Bounds on the magnetization curve of the spin-1/2 Heisenberg antiferromagnet on the stacked Lieb lattice, J = (1, 1, 1)

Spins 1/2 sit on the infinite stacked Lieb lattice (identical layers directly above each other). Its 3D cell has three sites (A, B1, B2), and B1(0,1,0) is B1 shifted by (0,1,0) cells. Each cell's seven bonds form three symmetry classes:
class 1, J₁ = 1: A–B1, A–B1(0,1,0), A–B2, A–B2(1,0,0) (in a layer, making sheets)
class 2, J₂ = 1: A–A(0,0,1) (between layers, making chains)
class 3, J₃ = 1: B1–B1(0,0,1), B2–B2(0,0,1) (between layers, making chains)
H = Σ J Sᵢ·Sⱼ − h Σ Sᶻᵢ counts each bond once, with ħ = 1. Bound the ground-state energy per site e at every h ≥ 0, and the field h* at which all spins become polarized.

Decimal bounds and ranges are rounded outwards (lower ends down, upper ends up). Gaps and the trial energy's size come from the rounded bounds.

Let c₁, c₂, c₃ be the mean of ⟨S·S⟩ over each class, and m that of ⟨Sᶻ⟩, which by site letter is m = (1/3)m(A) + (2/3)m(B). Then e = (4/3)c₁ + (1/3)c₂ + (2/3)c₃ − hm. A piece with total spin T has Tᶻ ≤ T, so any rising line under its levels, plotted against T, is an operator inequality in Tᶻ. Averaged over the piece's symmetry copies, it holds for these means in any state. S₁, S₂, … are a piece's spins as listed, and a sum of spins shares its letter with its quantum number.

The bond A–B1 has levels −3/4, 1/4 at T = 0, 1, so c₁ ≥ max[−3/4, m(A) + m(B) − 3/4].
The bond A–A(0,0,1) likewise gives c₂ ≥ max[−3/4, 2m(A) − 3/4].
The bond B1–B1(0,0,1) likewise gives c₃ ≥ max[−3/4, 2m(B) − 3/4].
(a) On the four-arm star {A, B1, B2, B1(0,1,0), B2(1,0,0)}, K = S₂+S₃+S₄+S₅ and T = S₁+K give S₁·K = (1/2)T(T+1) − (1/2)K(K+1) − 3/8. Its lowest level for each T is −1, −3/2, 1 at T = 1/2, 3/2, 5/2, and Tᶻ averages to m(A) + 4m(B). So
  4c₁ ≥ max[−3/2, (5/2)m(A) + 10m(B) − 21/4].
(b) On the six-arm star {A, B1, B2, A(0,0,1), A(0,0,−1), B1(0,1,0), B2(1,0,0)}, K = S₂+…+S₇ and T = S₁+K give S₁·K = (1/2)T(T+1) − (1/2)K(K+1) − 3/8. Its lowest level for each T is −1, −3/2, −2, 3/2 at T = 1/2, 3/2, 5/2, 7/2, and Tᶻ averages to 3m(A) + 4m(B). So
  4c₁ + 2c₂ ≥ max[−2, (21/2)m(A) + 14m(B) − 43/4].
(c) The four-arm star {B1, A, A(0,−1,0), B1(0,0,1), B1(0,0,−1)} has the levels of (a), and Tᶻ averages to 2m(A) + 3m(B). So
  2c₁ + 2c₃ ≥ max[−3/2, 5m(A) + (15/2)m(B) − 21/4].

Minimizing e under these, with c₁ ≤ 1/4, c₂ ≤ 1/4, c₃ ≤ 1/4, |m(A)| ≤ 1/2 and |m(B)| ≤ 1/2, gives a broken line:
h | optimal c₁, c₂, c₃ | optimal m(A), m(B) | e ≥
0 to 10/3 | −7/20, −3/10, −2/5 | 9/40, 7/40 | −5/6 − (23/120)h
10/3 to 16/3 | −17/72, −19/36, 1/18 | 1/9, 29/72 | −49/108 − (11/36)h
above 16/3 | 1/4, 1/4, 1/4 | 1/2, 1/2 | 7/12 − (1/2)h
As e is concave in h, and its slope is at least −1/2, only the corners need proof, each by a positive combination of the inequalities:
  h = 0: e = (1/3)(2c₁ + c₂) + (2/3)(c₁ + c₃) ≥ −1/3 − 1/2 = −5/6
  h = 10/3: e = (8/9)(c₁ − m(A) − m(B)) + (1/9)(c₂ − 2m(A)) + (2/3)(c₃ − 2m(B)) + (2/9)(2c₁ + c₂) ≥ −2/3 − 1/12 − 1/2 − 2/9 = −53/36
  h = 16/3: e = (20/27)(c₁ − m(A) − m(B)) + (1/3)(c₂ − 2m(A)) + (2/3)(c₃ − 2m(B)) + (2/27)(8c₁ − 5m(A) − 20m(B)) ≥ −5/9 − 1/4 − 1/2 − 7/9 = −25/12

Trial states give upper bounds. In the cone state the spins have azimuth 0° at A, 180° at B1, 180° at B2, advancing by 0°, 0° and 180° per cell along the axes, and one polar angle θ. So e ≤ −(7/12) sin²θ + (7/12) cos²θ − (1/2)h cos θ, which is least at cos θ = (3/14)h, up to 1.
State 1 has all spins up: c₁ = 1/4, c₂ = 1/4, c₃ = 1/4 and m = 1/2, so e ≤ 7/12 − (1/2)h.

The pieces are added one at a time below. Gaps are relative to 0.583, the size of the trial energy at h = 0. The last column is what the inequalities allow once e is at most the trial energy, before that is rounded.
h | e ≥ from bonds | with (a) | with (b) | with (c) | e ≤ | gap | m over its saturated value
0 | −1.750 | −1.250 | −1.084 | −0.834 | −0.583 (cone) | 43% | ≤ 0.54
1 | −1.750 | −1.250 | −1.167 | −1.025 | −0.636 (cone) | 67% | ≤ 0.67
2 | −1.750 | −1.250 | −1.250 | −1.217 | −0.797 (cone) | 72% | ≤ 0.78
3 | −1.750 | −1.500 | −1.417 | −1.409 | −1.065 (cone) | 59% | 0.15 to 0.88
4 | −1.750 | −1.750 | −1.676 | −1.676 | −1.440 (cone) | 40% | 0.30 to 0.97
5 | −2.084 | −2.000 | −1.982 | −1.982 | −1.916 (state 1) | 11% | 0.53 to 1.00

Above h = 16/3 the lower bound equals the polarized state's energy, so h* ≤ 16/3. The cone is lower than that state up to h = 14/3. Small tilts εu, with u = 2, −1, −1 on A, B1, B2 and reversed with each step along the third axis, do better. As Σ(uᵢ − uⱼ)² is 36, 16 and 8 by class, they change a cell's energy by ε²/2 times hΣSᵢuᵢ² − ΣJSᵢSⱼ(uᵢ − uⱼ)² = 3h − 15, which is negative for h < 5. So 5.000 ≤ h* ≤ 5.334.